# A lower bound on the energy of every unrestricted Hartree–Fock determinant with a given spin projection: H₅⁻ as a flat ring with equal angles and spacing 1.20 Å

H₅⁻, as a flat ring with equal angles and spacing 1.20 Å. We keep all 6 electrons, in 5 localized ROHF/6-31G orbitals of the triplet. Filled in the mean field: 1 = σ(H2–H3), 2 = σ(H4–H5). Half filled: 3 = s(H1), 4 = s(H2) − s(H3) − s(H4) + s(H5). Empty: 5 = s(H2) − s(H3) + s(H4) − s(H5). Only the repulsion integrals that round to at least 20 millihartree in size are kept, and the mean field of the others is included in h.

H = Σ h_pq E_pq + ½ Σ (pq|rs) (E_pq E_rs − δ_qr E_ps), where E_pq = a†_p↑ a_q↑ + a†_p↓ a_q↓. It is defined by these rounded integrals, in units of 10 millihartree, with h_pq = h_qp and (pq|rs) = (qp|rs) = (rs|pq). Any others are zero.
h11 = −195, h22 = −195, h33 = −161, h44 = −154, h55 = −143, h12 = −13, h13 = −3, h14 = −1, h15 = −2, h23 = −3, h24 = −1, h25 = 2, h34 = −24
(11|11) = 51, (11|22) = 28, (11|33) = 32, (11|44) = 36, (11|55) = 41, (22|22) = 51, (22|33) = 32, (22|44) = 36, (22|55) = 41, (33|33) = 56, (33|44) = 28, (33|55) = 29, (44|44) = 35, (44|55) = 39, (55|55) = 49
(13|13) = 3, (14|14) = 7, (15|15) = 8, (23|23) = 3, (24|24) = 7, (25|25) = 8, (45|45) = 10
(11|13) = −3, (11|14) = 4, (11|24) = −4, (11|34) = 2, (11|35) = 2, (11|45) = 10, (22|14) = −4, (22|23) = −3, (22|24) = 4, (22|34) = 2, (22|35) = −2, (22|45) = −10, (33|13) = 7, (33|14) = 3, (33|15) = 3, (33|23) = 7, (33|24) = 3, (33|25) = −3, (44|34) = 2, (55|12) = 2, (55|13) = −3, (55|14) = −4, (55|15) = −4, (55|23) = −3, (55|24) = −4, (55|25) = 4, (55|34) = 3
(12|14) = −2, (12|24) = −2, (13|15) = 2, (13|23) = 2, (13|24) = 2, (13|45) = −2, (14|15) = 6, (14|23) = 2, (14|25) = −2, (14|45) = 2, (15|24) = 2, (15|45) = −2, (23|25) = −2, (23|45) = 2, (24|25) = −6, (24|45) = −2, (25|45) = −2, (35|45) = 2

Proved bounds are rounded outwards, and the gaps between them come from the printed numbers. Means, estimates and other approximate numbers below are rounded one at a time, so a list of them can miss its exact total in the last digit, and one that shows as zero may just be small.

Let E be the lowest energy of any single determinant with four up and two down electrons, whose orbitals are real combinations of these and may differ between the spins. A self-consistent field calculation finds only a stationary point. The aim is to prove how far below it the global minimum can be.

## The energy as a quadratic polynomial

A determinant is described by a density matrix γ for each spin, which is symmetric, has γ² = γ, and has the number of electrons as its trace. The mean-field determinant |22↑↑0⟩ has the energy −601. If δ↑ and δ↓ are the changes in γ from it, and δ is their sum, the energy changes by exactly
Σ_σ tr F_σ δ_σ + ½ Σ (pq|rs) δ_pq δ_rs − ½ Σ_σ Σ (pr|qs) δ_σpq δ_σrs.
Its Fock matrix F_σpq = h_pq + Σ (pq|rs)(γ↑ + γ↓)_rs − Σ (pr|qs) γ_σrs is
for spin up: F11 = −30, F22 = −30, F33 = −11, F44 = 4, F55 = 63, F12 = −15, F13 = −6, F15 = −1, F23 = −6, F25 = 1, F34 = −16
for spin down: F11 = −20, F22 = −20, F33 = 45, F44 = 39, F55 = 73, F12 = −13, F13 = 1, F15 = 1, F23 = 1, F25 = −1, F34 = −14
The exchange term makes this polynomial non-convex. But we may add Σ_σ tr Λ_σ (γ_σ² − γ_σ) for any symmetric matrices Λ, as that is zero for every determinant. It adds tr Λ δ² to the quadratic part. If that makes it positive definite, completing the square gives a lower bound. We settle for the first such bound that comes within 2 millihartree of our upper bound, if one does.

## The natural multipliers

To cancel the linear terms among the filled orbitals and among the empty ones, take Λ = γ (μ − F) γ + (1 − γ)(F − μ)(1 − γ), where μ is free because the trace of δ_σ is zero. That leaves only the elements of F between filled and empty orbitals, which vanish at a stationary point. Choose μ to make the quadratic part as positive as possible:
for spin up, μ = 55: Λ11 = 85, Λ22 = 85, Λ33 = 66, Λ44 = 51, Λ55 = 8, Λ12 = 15, Λ13 = 6, Λ23 = 6, Λ34 = 16
for spin down, μ = 6: Λ11 = 26, Λ22 = 26, Λ33 = 39, Λ44 = 33, Λ55 = 67, Λ12 = 13, Λ34 = −14

Two kinds of change are most likely to make the quadratic part negative, because they move the two spins oppositely and so cost no Coulomb energy. Let Δ = F_aa − F_ii, averaged over the spins that move. Rotating a filled orbital i towards an empty one a, with δ↑_ia = −δ↓_ia = x, gives 2x² (Δ − (ii|aa) − (ia|ia)). Moving occupation, with δ↑_aa = −δ↑_ii = −δ↓_aa = δ↓_ii = x, gives 2x² (Δ − ½ (ii|ii) − ½ (aa|aa) + (ia|ia)). When only one spin can move, either kind gives x² (Δ − (ii|aa) + (ia|ia)).

| i → a | Δ | bracket for rotating | bracket for moving occupation |
| --- | --- | --- | --- |
| 1 → 3, down only | 65 | 36 | 36 |
| 1 → 4, down only | 59 | 30 | 30 |
| 1 → 5 | 93 | 44 | 51 |
| 2 → 3, down only | 65 | 36 | 36 |
| 2 → 4, down only | 59 | 30 | 30 |
| 2 → 5 | 93 | 44 | 51 |
| 3 → 5, up only | 74 | 45 | 45 |
| 4 → 5, up only | 59 | 30 | 30 |

Here the quadratic part isn't positive. Its lowest eigenvalue, for tr δ↑² + tr δ↓² = 1, is about −1.6. For example, with the nonzero elements
δ↑11 = 1, δ↑22 = 1, δ↑33 = 2, δ↑44 = 2, δ↑55 = −6, δ↑15 = 1, δ↑25 = −1, δ↑34 = −1, δ↓33 = −1, δ↓55 = 1, δ↓12 = 1, δ↓13 = −1, δ↓14 = −1, δ↓15 = −1, δ↓23 = −1, δ↓24 = −1, δ↓25 = 1
it is −44. Either there is a lower determinant, or these multipliers are too weak to show that there isn't.

## A lower determinant

Going downhill numerically from 40 random starts, and keeping the lowest result, leads to these orbitals, as unnormalized combinations of orbitals 1 to 5:
for spin up: (1, 0, 0, 0, −0.02), (0, 1, 0, 0, −0.07), (0, 0, 1, 0, 0.01) and (0, 0, 0, 1, 0.01)
for spin down: (1, 0, 0.27, 0.3, 0.01) and (0, 1, −0.29, −0.35, 0.08)
Its occupations are about (1.88, 1.84, 1.11, 1.15, 0.01), and its mean of S² is about 2.02. Evaluating its energy exactly gives E ≤ −601.33, which is about 0.33 below the mean field.

Its Fock matrix, which the working uses unrounded, has these elements, apart from any that round to zero:
for spin up: F11 = −28.2, F22 = −33.3, F33 = −9.2, F44 = 3.3, F55 = 63.3, F12 = −14.8, F13 = −5.5, F14 = 2.6, F15 = 2.9, F23 = −4.7, F24 = −4.3, F25 = 7.3, F34 = −16.1, F35 = −0.6, F45 = −0.6
for spin down: F11 = −14.7, F22 = −15.8, F33 = 40.8, F44 = 34.6, F55 = 72.4, F12 = −17.5, F13 = −6.6, F14 = −6.7, F15 = −2.3, F23 = 8.2, F24 = 10.2, F25 = −7.2, F34 = −18.9, F35 = 0.5, F45 = 0.8

With the same rule for Λ about this determinant, the best choice is μ = 51 for spin up and μ = 11 for spin down.

The quadratic part's lowest eigenvalue is then about −1.1, which isn't enough.

## Using the limits on the occupations

So far nothing says directly that each occupation lies between 0 and 1. The term (pp|pp) δ↑_pp δ↓_pp can then be negative even for a filled or an empty orbital, by taking one spin's occupation outside that range. But γ↑_pp γ↓_pp and (1 − γ↑_pp)(1 − γ↓_pp) are nonnegative, so we may subtract multiples of them, which cancels part of that term. Tuning for the most positive quadratic part, with a penalty on large multiples, finds no product of occupations worth subtracting here.

## Tuning all the multipliers

Large enough multipliers always make the quadratic part positive, but they leave a linear term, and completing the square then costs something. Tuning all the multipliers numerically for the best bound, with a safety margin so that the quadratic part stays positive when they are rounded, gives
for spin up: Λ11 = 82.5, Λ22 = 82.1, Λ33 = 58.9, Λ44 = 47.4, Λ55 = 13, Λ12 = 14.8, Λ13 = 4.4, Λ14 = 1.7, Λ15 = −0.5, Λ23 = 4.6, Λ24 = 0.6, Λ25 = 1.3, Λ34 = 16.1, Λ35 = 0.2, Λ45 = 0.3
for spin down: Λ11 = 31.1, Λ22 = 30.8, Λ33 = 34.6, Λ44 = 32.2, Λ55 = 62.6, Λ12 = 12.7, Λ14 = −1.5, Λ15 = 1.6, Λ23 = 0.1, Λ24 = −1.5, Λ25 = −2.1, Λ34 = −13.2, Λ35 = −0.2, Λ45 = −0.1
and, in place of any earlier ones, the nonnegative products to subtract are 9.7 γ↑55 γ↓55.

An exact Cholesky factorization shows that the quadratic part is positive definite on traceless δ↑ and δ↓. Its lowest eigenvalue, for tr δ↑² + tr δ↓² = 1, is about 0.15. Completing the square on the linear terms that remain puts the polynomial's minimum at most 0.63 below −601.33, so E ≥ −601.96.

That leaves room for a lower determinant, so we try 260 more random starts, but they do no better than the first 40.

## Result

So −601.96 ≤ E ≤ −601.33 is proved for this Hamiltonian. No such determinant is more than 0.63 below the one that was found.

# The same method for H₅⁻ as a flat ring with equal angles and spacing 1.45 Å

H₅⁻, as a flat ring with equal angles and spacing 1.45 Å. We keep all 6 electrons, in 5 localized ROHF/6-31G orbitals of the triplet. Filled in the mean field: 1 = σ(H2–H3), 2 = σ(H4–H5). Half filled: 3 = s(H1), 4 = s(H2) − s(H3) − s(H4) + s(H5). Empty: 5 = s(H2) − s(H3) + s(H4) − s(H5). Only the repulsion integrals that round to at least 20 millihartree in size are kept, and the mean field of the others is included in h.

H = Σ h_pq E_pq + ½ Σ (pq|rs) (E_pq E_rs − δ_qr E_ps), where E_pq = a†_p↑ a_q↑ + a†_p↓ a_q↓. It is defined by these rounded integrals, in units of 10 millihartree, with h_pq = h_qp and (pq|rs) = (qp|rs) = (rs|pq). Any others are zero.
h11 = −173, h22 = −173, h33 = −152, h44 = −145, h55 = −137, h12 = −9, h13 = −3, h14 = −1, h15 = 2, h23 = −3, h24 = −1, h25 = −2, h34 = −13
(11|11) = 47, (11|22) = 25, (11|33) = 28, (11|44) = 34, (11|55) = 38, (22|22) = 47, (22|33) = 28, (22|44) = 34, (22|55) = 38, (33|33) = 60, (33|44) = 27, (33|55) = 26, (44|44) = 34, (44|55) = 36, (55|55) = 45
(13|13) = 2, (14|14) = 8, (15|15) = 8, (23|23) = 2, (24|24) = 8, (25|25) = 8, (45|45) = 11
(11|13) = −3, (11|14) = 4, (11|15) = −2, (11|24) = −4, (11|45) = 10, (22|14) = −4, (22|23) = −3, (22|24) = 4, (22|25) = 2, (22|45) = −10, (33|13) = 6, (33|14) = 3, (33|15) = 3, (33|23) = 6, (33|24) = 3, (33|25) = −3, (55|12) = 2, (55|13) = −2, (55|14) = −4, (55|15) = −4, (55|23) = −2, (55|24) = −4, (55|25) = 4, (55|34) = 2
(12|14) = −2, (12|15) = −2, (12|24) = −2, (12|25) = 2, (13|15) = 2, (13|24) = 2, (13|45) = −2, (14|15) = 7, (14|23) = 2, (14|45) = 3, (15|45) = −2, (23|25) = −2, (23|45) = 2, (24|25) = −7, (24|45) = −3, (25|45) = −2

Let E be the lowest energy of any single determinant with four up and two down electrons, whose orbitals are real combinations of these and may differ between the spins.

## The energy as a quadratic polynomial

The mean-field determinant |22↑↑0⟩ has the energy −540.
Its Fock matrix F_σpq = h_pq + Σ (pq|rs)(γ↑ + γ↓)_rs − Σ (pr|qs) γ_σrs is
for spin up: F11 = −24, F22 = −24, F33 = −17, F44 = 2, F55 = 50, F12 = −9, F13 = −6, F15 = −2, F23 = −6, F25 = 2, F34 = −13
for spin down: F11 = −14, F22 = −14, F33 = 43, F44 = 36, F55 = 61, F12 = −9, F15 = 1, F25 = −1, F34 = −13

## The natural multipliers

Choose μ to make the quadratic part as positive as possible:
for spin up, μ = 40: Λ11 = 64, Λ22 = 64, Λ33 = 57, Λ44 = 38, Λ55 = 10, Λ12 = 9, Λ13 = 6, Λ23 = 6, Λ34 = 13
for spin down, μ = 15: Λ11 = 29, Λ22 = 29, Λ33 = 28, Λ44 = 21, Λ55 = 46, Λ12 = 9, Λ34 = −13

| i → a | Δ | bracket for rotating | bracket for moving occupation |
| --- | --- | --- | --- |
| 1 → 3, down only | 57 | 31 | 31 |
| 1 → 4, down only | 50 | 24 | 24 |
| 1 → 5 | 74.5 | 28.5 | 36.5 |
| 2 → 3, down only | 57 | 31 | 31 |
| 2 → 4, down only | 50 | 24 | 24 |
| 2 → 5 | 74.5 | 28.5 | 36.5 |
| 3 → 5, up only | 67 | 41 | 41 |
| 4 → 5, up only | 48 | 23 | 23 |

Here the quadratic part isn't positive. Its lowest eigenvalue, for tr δ↑² + tr δ↓² = 1, is about −3.1. For example, with the nonzero elements
δ↑11 = 1, δ↑22 = 1, δ↑33 = 1, δ↑44 = 1, δ↑55 = −4, δ↑15 = 1, δ↑25 = −1, δ↓33 = −1, δ↓55 = 1, δ↓14 = −1, δ↓15 = −1, δ↓24 = −1, δ↓25 = 1
it is −2. Either there is a lower determinant, or these multipliers are too weak to show that there isn't.

## A lower determinant

Going downhill numerically from 40 random starts, and keeping the lowest result, leads to these orbitals, as unnormalized combinations of orbitals 1 to 5:
for spin up: (1, 0, 0, 0, 0.04), (0, 1, 0, 0, −0.14), (0, 0, 1, 0, 0.02) and (0, 0, 0, 1, 0)
for spin down: (1, 0, 0.09, 0.11, −0.05) and (0, 1, −0.12, −0.19, 0.09)
Its occupations are about (1.98, 1.93, 1.02, 1.04, 0.03), and its mean of S² is about 2.06. Evaluating its energy exactly gives E ≤ −540.55, which is about 0.55 below the mean field.

Its Fock matrix, which the working uses unrounded, has these elements, apart from any that round to zero:
for spin up: F11 = −22.9, F22 = −24.9, F33 = −16.9, F44 = 0.8, F55 = 51.1, F12 = −8.6, F13 = −6.3, F14 = 0.4, F15 = −1.8, F23 = −6, F24 = −4.2, F25 = 10.4, F34 = −12.6, F35 = −0.7, F45 = 0.4
for spin down: F11 = −12.3, F22 = −13.4, F33 = 42.3, F44 = 35.7, F55 = 59.8, F12 = −10.5, F13 = −2.5, F14 = −2.1, F15 = 2.6, F23 = 3.2, F24 = 7, F25 = −5.9, F34 = −14.1, F35 = 0.4, F45 = 1.4

With the same rule for Λ about this determinant, the best choice is μ = 31 for spin up and μ = 15 for spin down.

The quadratic part's lowest eigenvalue is then about −2.4, which isn't enough.

## Using the limits on the occupations

Tuning for the most positive quadratic part, with a penalty on large multiples, and then rounding, subtract
3(1 − γ↑22)(1 − γ↓22) + 7 γ↑55 γ↓55

With the same rule for Λ about this determinant, the best choice is μ = 32 for spin up and μ = 14 for spin down.

The quadratic part's lowest eigenvalue is then about −2.2, which isn't enough.

## Tuning all the multipliers

Tuning all the multipliers numerically for the best bound, with a safety margin so that the quadratic part stays positive when they are rounded, gives
for spin up: Λ11 = 58.4, Λ22 = 58.2, Λ33 = 46.7, Λ44 = 35.1, Λ55 = 19.7, Λ12 = 8.7, Λ13 = 4.9, Λ14 = 1.6, Λ15 = 2, Λ23 = 4.9, Λ24 = 1.2, Λ25 = −1.8, Λ34 = 12.4, Λ45 = −0.2
for spin down: Λ11 = 28.4, Λ22 = 28.4, Λ33 = 30.3, Λ44 = 28.4, Λ55 = 49.6, Λ12 = 8.6, Λ13 = 1.5, Λ14 = −1.2, Λ23 = 1.6, Λ24 = −1.1, Λ25 = −0.6, Λ34 = −13.3, Λ35 = −0.1
and, in place of any earlier ones, the nonnegative products to subtract are 8(1 − γ↑11)(1 − γ↓11) + 8.4(1 − γ↑22)(1 − γ↓22) + 11.9 γ↑55 γ↓55.

An exact Cholesky factorization shows that the quadratic part is positive definite on traceless δ↑ and δ↓. Its lowest eigenvalue, for tr δ↑² + tr δ↓² = 1, is about 0.15. Completing the square on the linear terms that remain puts the polynomial's minimum at most 1.14 below −540.55, so E ≥ −541.69.

That leaves room for a lower determinant, so we try 260 more random starts, but they do no better than the first 40.

## Result

So −541.69 ≤ E ≤ −540.55 is proved for this Hamiltonian. No such determinant is more than 1.14 below the one that was found.

# The same method for H₅⁻ as a flat ring with equal angles and spacing 1.75 Å

H₅⁻, as a flat ring with equal angles and spacing 1.75 Å. We keep all 6 electrons, in 5 localized ROHF/6-31G orbitals of the triplet. Filled in the mean field: 1 = σ(H2–H3), 2 = σ(H4–H5). Half filled: 3 = s(H1), 4 = s(H2) − s(H3) − s(H4) + s(H5). Empty: 5 = s(H2) − s(H3) + s(H4) − s(H5). Only the repulsion integrals that round to at least 20 millihartree in size are kept, and the mean field of the others is included in h.

H = Σ h_pq E_pq + ½ Σ (pq|rs) (E_pq E_rs − δ_qr E_ps), where E_pq = a†_p↑ a_q↑ + a†_p↓ a_q↓. It is defined by these rounded integrals, in units of 10 millihartree, with h_pq = h_qp and (pq|rs) = (qp|rs) = (rs|pq). Any others are zero.
h11 = −154, h22 = −154, h33 = −143, h44 = −135, h55 = −130, h12 = −6, h13 = −2, h15 = 1, h23 = −2, h25 = −1, h34 = −9
(11|11) = 43, (11|22) = 23, (11|33) = 24, (11|44) = 31, (11|55) = 35, (22|22) = 43, (22|33) = 24, (22|44) = 31, (22|55) = 35, (33|33) = 62, (33|44) = 25, (33|55) = 22, (44|44) = 32, (44|55) = 32, (55|55) = 41
(14|14) = 9, (15|15) = 9, (24|24) = 9, (25|25) = 9, (45|45) = 11
(11|13) = −2, (11|14) = 3, (11|15) = −3, (11|24) = −4, (11|25) = −2, (11|45) = 10, (22|14) = −4, (22|15) = 2, (22|23) = −2, (22|24) = 3, (22|25) = 3, (22|45) = −10, (33|13) = 5, (33|14) = 3, (33|15) = 3, (33|23) = 5, (33|24) = 3, (33|25) = −3, (55|12) = 2, (55|13) = −2, (55|14) = −4, (55|15) = −4, (55|23) = −2, (55|24) = −4, (55|25) = 4
(12|14) = −2, (12|15) = −2, (12|24) = −2, (12|25) = 2, (14|15) = 6, (14|45) = 4, (15|45) = −2, (24|25) = −6, (24|45) = −4, (25|45) = −2

Let E be the lowest energy of any single determinant with four up and two down electrons, whose orbitals are real combinations of these and may differ between the spins.

## The energy as a quadratic polynomial

The mean-field determinant |22↑↑0⟩ has the energy −489.
Its Fock matrix F_σpq = h_pq + Σ (pq|rs)(γ↑ + γ↓)_rs − Σ (pr|qs) γ_σrs is
for spin up: F11 = −19, F22 = −19, F33 = −22, F44 = −4, F55 = 35, F12 = −6, F13 = −4, F15 = −1, F23 = −4, F25 = 1, F34 = −9
for spin down: F11 = −10, F22 = −10, F33 = 40, F44 = 28, F55 = 46, F12 = −6, F13 = 1, F15 = 3, F23 = 1, F25 = −3, F34 = −9

## The natural multipliers

Choose μ to make the quadratic part as positive as possible:
for spin up, μ = 23: Λ11 = 42, Λ22 = 42, Λ33 = 45, Λ44 = 27, Λ55 = 12, Λ12 = 6, Λ13 = 4, Λ23 = 4, Λ34 = 9
for spin down, μ = 11: Λ11 = 21, Λ22 = 21, Λ33 = 29, Λ44 = 17, Λ55 = 35, Λ12 = 6, Λ34 = −9

| i → a | Δ | bracket for rotating | bracket for moving occupation |
| --- | --- | --- | --- |
| 1 → 3, down only | 50 | 26 | 26 |
| 1 → 4, down only | 38 | 16 | 16 |
| 1 → 5 | 55 | 11 | 22 |
| 2 → 3, down only | 50 | 26 | 26 |
| 2 → 4, down only | 38 | 16 | 16 |
| 2 → 5 | 55 | 11 | 22 |
| 3 → 5, up only | 57 | 35 | 35 |
| 4 → 5, up only | 39 | 18 | 18 |

Here the quadratic part isn't positive. Its lowest eigenvalue, for tr δ↑² + tr δ↓² = 1, is about −7.0. For example, with the nonzero elements
δ↑33 = −1, δ↑44 = −1, δ↑55 = 2, δ↑14 = −1, δ↑15 = −1, δ↑24 = −1, δ↑25 = 1, δ↓12 = −1, δ↓14 = 1, δ↓15 = 1, δ↓24 = 1, δ↓25 = −1
it is −56. Either there is a lower determinant, or these multipliers are too weak to show that there isn't.

## A lower determinant

Going downhill numerically from 40 random starts, and keeping the lowest result, leads to these orbitals, as unnormalized combinations of orbitals 1 to 5:
for spin up: (1, 0, 0, 0, 0.19), (0, 1, 0, 0, −0.19), (0, 0, 1, 0, 0) and (0, 0, 0, 1, 0)
for spin down: (1, 0, −0.05, −0.12, −0.24) and (0, 1, −0.05, −0.12, 0.24)
Its occupations are about (1.90, 1.90, 1.00, 1.03, 0.17), and its mean of S² is about 2.31. Evaluating its energy exactly gives E ≤ −491.43, which is about 2.43 below the mean field.

Its Fock matrix, which the working uses unrounded, has these elements, apart from any that round to zero:
for spin up: F11 = −17.1, F22 = −17.1, F33 = −24.9, F44 = −6.8, F55 = 39.7, F12 = −3.8, F13 = −4.2, F14 = −5.9, F15 = −11, F23 = −4.2, F24 = −5.9, F25 = 11, F34 = −9
for spin down: F11 = −7.9, F22 = −7.9, F33 = 37.7, F44 = 30.8, F55 = 42.3, F12 = −8.4, F13 = 1.9, F14 = 5.2, F15 = 11.4, F23 = 1.9, F24 = 5.2, F25 = −11.4, F34 = −9

With the same rule for Λ about this determinant, the best choice is μ = 24 for spin up and μ = 15 for spin down.

The quadratic part's lowest eigenvalue is then about −5.2, which isn't enough.

## Using the limits on the occupations

Tuning for the most positive quadratic part, with a penalty on large multiples, and then rounding, subtract
15(1 − γ↑11)(1 − γ↓11) + 15(1 − γ↑22)(1 − γ↓22) + 24 γ↑55 γ↓55

With the same rule for Λ about this determinant, the best choice is μ = 25 for spin up and μ = 17 for spin down.

The quadratic part's lowest eigenvalue is then about −4.3, which isn't enough.

## Tuning all the multipliers

Tuning all the multipliers numerically for the best bound, with a safety margin so that the quadratic part stays positive when they are rounded, gives
for spin up: Λ11 = 44.1, Λ22 = 44.1, Λ33 = 37.5, Λ44 = 32.6, Λ55 = 23.4, Λ12 = 3.8, Λ13 = 3.1, Λ14 = 1.1, Λ15 = −1.7, Λ23 = 3.1, Λ24 = 1.1, Λ25 = 1.7, Λ34 = 8.2
for spin down: Λ11 = 25.7, Λ22 = 25.7, Λ33 = 30.5, Λ44 = 25, Λ55 = 45.2, Λ12 = 7.4, Λ13 = 4.5, Λ14 = 0.8, Λ15 = 0.8, Λ23 = 4.5, Λ24 = 0.8, Λ25 = −0.8, Λ34 = −8.2
and, in place of any earlier ones, the nonnegative products to subtract are 3.6(1 − γ↑11)(1 − γ↓11) + 3.6(1 − γ↑22)(1 − γ↓22).

An exact Cholesky factorization shows that the quadratic part is positive definite on traceless δ↑ and δ↓. Its lowest eigenvalue, for tr δ↑² + tr δ↓² = 1, is about 0.14. Completing the square on the linear terms that remain puts the polynomial's minimum at most 4.41 below −491.43, so E ≥ −495.84.

That leaves room for a lower determinant, so we try 260 more random starts, but they do no better than the first 40.

## Result

So −495.84 ≤ E ≤ −491.43 is proved for this Hamiltonian. No such determinant is more than 4.41 below the one that was found.